8 repelling beads joined by 13 springs

Classical beads a to h move in a plane. Each of the springs ab, ac, af, ah, bc, be, bh, cd, de, df, dg, ef, eg has the energy r²/2, and each of the 28 pairs of beads adds 1/r, r being their distance. Springs can cross. Enclose the lowest energy E₀.

Bounds are rounded outwards (lower ones down, upper ones up), the best c down, and energies in other dimensions up. Unless stated otherwise, gaps come from the printed bounds.

For any w > 0, 1/r ≥ m(w) − wr²/2 with m = (3/2)w^(1/3), and equality at w = 1/r³. Giving each pair a weight w leaves Σ m(w) plus a quadratic form in the positions, with the matrix Ω = L − L(w), where L is the springs' graph Laplacian and L(w) that of the weights. So Ω ⪰ 0 proves E₀ ≥ Σ m(w).

Equal weights. The degrees are 4, 4, 3, 4, 4, 3, 2, 2, and det(λ − L) = λ(λ − 4)(λ² − 8λ + 13)(λ⁴ − 14λ³ + 67λ² − 126λ + 74). Its lowest nonzero root, 1.0719, must cover the eigenvalue 8w of L(w), so w = 0.1339 (rounded down) and E₀ ≥ 21.48.

Paths. There are 13, 12, 3 pairs at graph distances D = 1, 2, 3. Try w = c/D³. By Cauchy–Schwarz a pair's r² is at most D times the sum of r² along a shortest path, so it loads each spring there by c/D², shared equally among such paths. The loads, divided by c, are
be: 1 + 4/4 + (3/2)/9 = 2.1667
af cd: 1 + 3/4 + (3/4)/9 = 1.8333
bh eg: 1 + (3/2)/4 + (3/2)/9 = 1.5417
ac ah df dg: 1 + (3/2)/4 + (1/2)/9 = 1.4306
bc ef: 1 + (3/2)/4 + (1/4)/9 = 1.4028
ab de: 1 + 1/4 + (1/4)/9 = 1.2778
Loads up to 1 keep Ω ⪰ 0, so c ≈ 0.4615. The unrounded c gives m ≈ 1.1592, 0.5796, 0.3864 and E₀ ≥ 23.18. Testing Ω directly allows c = 0.6319, for 25.74.

Free weights. E is convex in the Gram matrix of the beads, so its minimum in 7 dimensions is easy to find, and its unrounded distances give the best w, here rounded down.
pairs | D | r | w | m | r in 2D
ab de | 1 | 0.996 | 1.01 | 1.5050 | 0.91–1.10
ac df | 1 | 1.150 | 0.657 | 1.3040 | 0.95–1.01
af cd | 1 | 1.324 | 0.43 | 1.1322 | 1.37–1.46
ah dg | 1 | 1.148 | 0.66 | 1.3060 | 1.11–1.16
bc ef | 1 | 1.149 | 0.659 | 1.3053 | 0.92–1.45
be | 1 | 1.445 | 0.331 | 1.0376 | 1.56
bh eg | 1 | 1.175 | 0.615 | 1.2756 | 1.17–1.18
ad | 2 | 1.948 | 0.135 | 0.7695 | 2.20
ae bd | 2 | 1.855 | 0.156 | 0.8075 | 2.02–2.19
bf ce | 2 | 1.635 | 0.228 | 0.9164 | 1.07–1.92
bg eh | 2 | 2.519 | 0.0625 | 0.5953 | 2.69–2.74
cf | 2 | 1.527 | 0.28 | 0.9813 | 1.01
cg fh | 2 | 2.334 | 0.0786 | 0.6425 | 2.18–2.57
ch fg | 2 | 1.925 | 0.14 | 0.7789 | 1.78–2.12
ag dh | 3 | 2.884 | 0.0416 | 0.5197 | 3.11–3.15
gh | 3 | 3.647 | 0.0206 | 0.4112 | 3.86
Ω has the diagonal 0.91, 0.939, 0.527, 0.91, 0.939, 0.527, 0.382, 0.382, and exact elimination finds only the positive pivots 0.910, 0.938, 0.277, 0.09, 0.08, 0.006, 0.001. So E₀ ≥ 27.37. Weights of 14 digits (<0.01 s) give 27.39, and with the best of 150 descents in 2D,
27.39 ≤ E₀ ≤ 28.07.

Relative to the upper bound, the gap is 23% with equal weights, 17% with paths, 8.3% with the best c and 2.4% with free weights. The relaxed optimum spans 3 dimensions (numerically), with Σx² = 9.55, 1.44, 1.21 along its principal axes. The trial has Σx² = 11.2, 2.09. Of the gap, from unrounded values, 3.0% is the quadratic form Ω, and the tangents lose 97.0%, led by the rows of bf (25.4%), cf (22.0%) and bc (20.7%). The best energies found in 1D (31.13) and in 3D (27.40) obey the same bound.